Checking a proposed bound for ten Majorana fermions with eight couplings

The γᵢ are Hermitian, with γᵢγⱼ + γⱼγᵢ = 2δᵢⱼ, and act on 32 states, of both fermion parities. A string is a Hermitian product such as iγ₁γ₂, and squares to 1. A bound on the lowest eigenvalue E₀ is claimed by adding the numbered lines. Is the proof sound, and is the claim true?
  (a) H = −γ₁γ₂γ₇γ₉ + γ₁γ₃γ₄γ₈ + γ₁γ₃γ₆γ₇ − γ₁γ₇γ₈γ₉ + γ₂γ₃γ₄γ₇ + γ₂γ₅γ₈γ₁₀ + γ₃γ₅γ₉γ₁₀ − γ₄γ₆γ₇γ₉
    (1) γ₁γ₃γ₆γ₇ ≥ −1
    (2) γ₁γ₃γ₄γ₈ − γ₄γ₆γ₇γ₉ + γ₃γ₅γ₉γ₁₀ ≥ −√3, as these anticommute
    (3) γ₂γ₃γ₄γ₇ − γ₁γ₂γ₇γ₉ − γ₁γ₇γ₈γ₉ + γ₂γ₅γ₈γ₁₀ ≥ −2, as these anticommute
    Claim: E₀ ≥ −3 − √3
  (b) H = −γ₁γ₂γ₇γ₉ − γ₁γ₃γ₄γ₈ − γ₁γ₃γ₆γ₇ + 3γ₁γ₇γ₈γ₉ + γ₂γ₃γ₄γ₇ − 2γ₂γ₅γ₈γ₁₀ + 2γ₃γ₅γ₉γ₁₀ + γ₄γ₆γ₇γ₉
    (1) γ₂γ₃γ₄γ₇ ≥ −1
    (2) −γ₁γ₃γ₆γ₇ ≥ −1
    (3) −γ₁γ₃γ₄γ₈ + γ₄γ₆γ₇γ₉ + 2γ₃γ₅γ₉γ₁₀ ≥ −2, as when one string is ±1 the rest have mean 0
    (4) −γ₁γ₂γ₇γ₉ + 3γ₁γ₇γ₈γ₉ − 2γ₂γ₅γ₈γ₁₀ ≥ −√14, as these anticommute
    Claim: E₀ ≥ −4 − √14

Proved bounds are rounded outwards (lower ones down, upper ones up). Percentages come from the rounded numbers as printed.

(a) Line by line:
(1) (γ₁γ₃γ₆γ₇)² = 1, so the minimum is −1.
(2) (γ₁γ₃γ₄γ₈ − γ₄γ₆γ₇γ₉ + γ₃γ₅γ₉γ₁₀)² = 3, so the minimum is −√3.
(3) γ₂γ₃γ₄γ₇ and γ₁γ₂γ₇γ₉ commute, and leave the cross term 2(γ₂γ₃γ₄γ₇)(−γ₁γ₂γ₇γ₉) = 2γ₁γ₃γ₄γ₉. The square is 4 + 2γ₁γ₃γ₄γ₉, so the minimum is −√6, not −2.
The left sides add up to H. With line (3) corrected, the argument proves only E₀ ≥ −1 − √3 − √6 ≥ −5.1816, against the claimed −3 − √3 ≈ −4.7321.

For an upper bound, start from the uniform mixture with γ₁γ₃γ₆γ₇ = −1, γ₁γ₂γ₇γ₉ = γ₄γ₆γ₇γ₉ = 1. With c = cos θ and s = sin θ, U = exp(iθG/2) has U†PU = cP + i·sPG if P anticommutes with G. Apply U in turn for
  G = iγ₂γ₈, c₁ = 15/17, s₁ = −8/17
  G = iγ₁γ₃γ₆γ₇γ₈γ₉, c₂ = 15/17, s₂ = −8/17
  G = iγ₁γ₅γ₇γ₈γ₉γ₁₀, c₃ = 12/13, s₃ = 5/13
  G = iγ₁γ₅γ₆γ₇γ₉γ₁₀, c₄ = 40/41, s₄ = 9/41
Only products of the fixed strings have nonzero means in the starting state, so ⟨γ₁γ₂γ₇γ₉⟩ = c₁c₂c₃c₄ = 108000/154037, ⟨γ₁γ₃γ₄γ₈⟩ = s₂c₄ = −320/697, ⟨γ₁γ₃γ₆γ₇⟩ = −c₄ = −40/41, ⟨γ₁γ₇γ₈γ₉⟩ = −s₁c₄ = 320/697, ⟨γ₂γ₃γ₄γ₇⟩ = −c₁c₃c₄ = −7200/9061, ⟨γ₂γ₅γ₈γ₁₀⟩ = −c₁c₂s₃ = −1125/3757, ⟨γ₃γ₅γ₉γ₁₀⟩ = −s₄ = −9/41, ⟨γ₄γ₆γ₇γ₉⟩ = c₂c₄ = 600/697. This gives ⟨H⟩ = −108000/154037 − 320/697 − 40/41 − 320/697 − 7200/9061 − 1125/3757 − 9/41 − 600/697 ≤ −4.7693. That is below the claimed bound, so the claim is false.

Hence −5.1816 ≤ E₀ ≤ −4.7693, a gap of 8.6% of the trial energy's depth below the spectrum's mean (at 0). Numerically (uncertified) E₀ ≈ −4.8114, so the lower bound has 90% of the slack.

(b) Line by line:
(1) (γ₂γ₃γ₄γ₇)² = 1, so the minimum is −1.
(2) (−γ₁γ₃γ₆γ₇)² = 1, so the minimum is −1.
(3) (−γ₁γ₃γ₄γ₈ + γ₄γ₆γ₇γ₉ + 2γ₃γ₅γ₉γ₁₀)² = 6, so the minimum is −√6, not −2. It is reached where no one string is ±1.
(4) (−γ₁γ₂γ₇γ₉ + 3γ₁γ₇γ₈γ₉ − 2γ₂γ₅γ₈γ₁₀)² = 14, so the minimum is −√14.
The left sides add up to H. With line (3) corrected, the argument proves only E₀ ≥ −1 − 1 − √6 − √14 = −2 − √6 − √14 ≥ −8.1912, against the claimed −4 − √14 ≈ −7.7417.

For an upper bound, start from the uniform mixture with γ₁γ₃γ₆γ₇ = 1, γ₄γ₆γ₇γ₉ = γ₁γ₇γ₈γ₉ = −1. Apply U in turn for
  G = iγ₂γ₈, c₁ = 4/5, s₁ = −3/5
  G = iγ₁γ₂γ₅γ₇γ₉γ₁₀, c₂ = 4/5, s₂ = 3/5
  G = iγ₃γ₄γ₅γ₆γ₇γ₁₀, c₃ = 12/13, s₃ = −5/13
  G = iγ₁γ₃γ₆γ₇γ₈γ₉, c₄ = 12/13, s₄ = −5/13
Then ⟨γ₁γ₂γ₇γ₉⟩ = −s₁c₃c₄ = 432/845, ⟨γ₁γ₃γ₄γ₈⟩ = −c₃s₄ = 60/169, ⟨γ₁γ₃γ₆γ₇⟩ = c₃ = 12/13, ⟨γ₁γ₇γ₈γ₉⟩ = −c₁c₂c₃ = −192/325, ⟨γ₂γ₃γ₄γ₇⟩ = s₁c₃ = −36/65, ⟨γ₂γ₅γ₈γ₁₀⟩ = c₁s₂c₄ = 144/325, ⟨γ₃γ₅γ₉γ₁₀⟩ = s₃ = −5/13, ⟨γ₄γ₆γ₇γ₉⟩ = −c₃c₄ = −144/169. This gives ⟨H⟩ = −432/845 − 60/169 − 12/13 + 3·(−192/325) − 36/65 − 2·(144/325) + 2·(−5/13) − 144/169 ≤ −6.6229. That does not contradict the claim.

On any set of mutually anticommuting strings P, Σ⟨P⟩² ≤ 1, because the operator Σ⟨P⟩P has the mean Σ⟨P⟩² and squares to that same number. These inequalities can be added with weights. The weighted sets
  5 × {γ₁γ₂γ₇γ₉, γ₁γ₇γ₈γ₉, γ₂γ₅γ₈γ₁₀}
  3 × {γ₁γ₇γ₈γ₉, γ₂γ₃γ₄γ₇, γ₂γ₅γ₈γ₁₀}
  3 × {γ₁γ₃γ₆γ₇, γ₃γ₅γ₉γ₁₀}
  4 × {γ₁γ₃γ₄γ₈, γ₃γ₅γ₉γ₁₀, γ₄γ₆γ₇γ₉}
  2 × {γ₁γ₇γ₈γ₉, γ₂γ₃γ₄γ₇, γ₃γ₅γ₉γ₁₀}
add up to 5⟨γ₁γ₂γ₇γ₉⟩² + 4⟨γ₁γ₃γ₄γ₈⟩² + 3⟨γ₁γ₃γ₆γ₇⟩² + 10⟨γ₁γ₇γ₈γ₉⟩² + 5⟨γ₂γ₃γ₄γ₇⟩² + 8⟨γ₂γ₅γ₈γ₁₀⟩² + 9⟨γ₃γ₅γ₉γ₁₀⟩² + 4⟨γ₄γ₆γ₇γ₉⟩² ≤ 17. By Cauchy–Schwarz, with each squared coupling divided by its coefficient in that sum,
  ⟨H⟩² ≤ 17·(1/5 + 1/4 + 1/3 + 9/10 + 1/5 + 4/8 + 4/9 + 1/4) = 4709/90,
so E₀ ≥ −7.2335. The claim is true, though its proof was not sound.

Hence −7.2335 ≤ E₀ ≤ −6.6229, a gap of 9.2% of the trial energy's depth below the spectrum's mean (at 0). Numerically E₀ ≈ −6.8463, so the lower bound has 63% of the slack.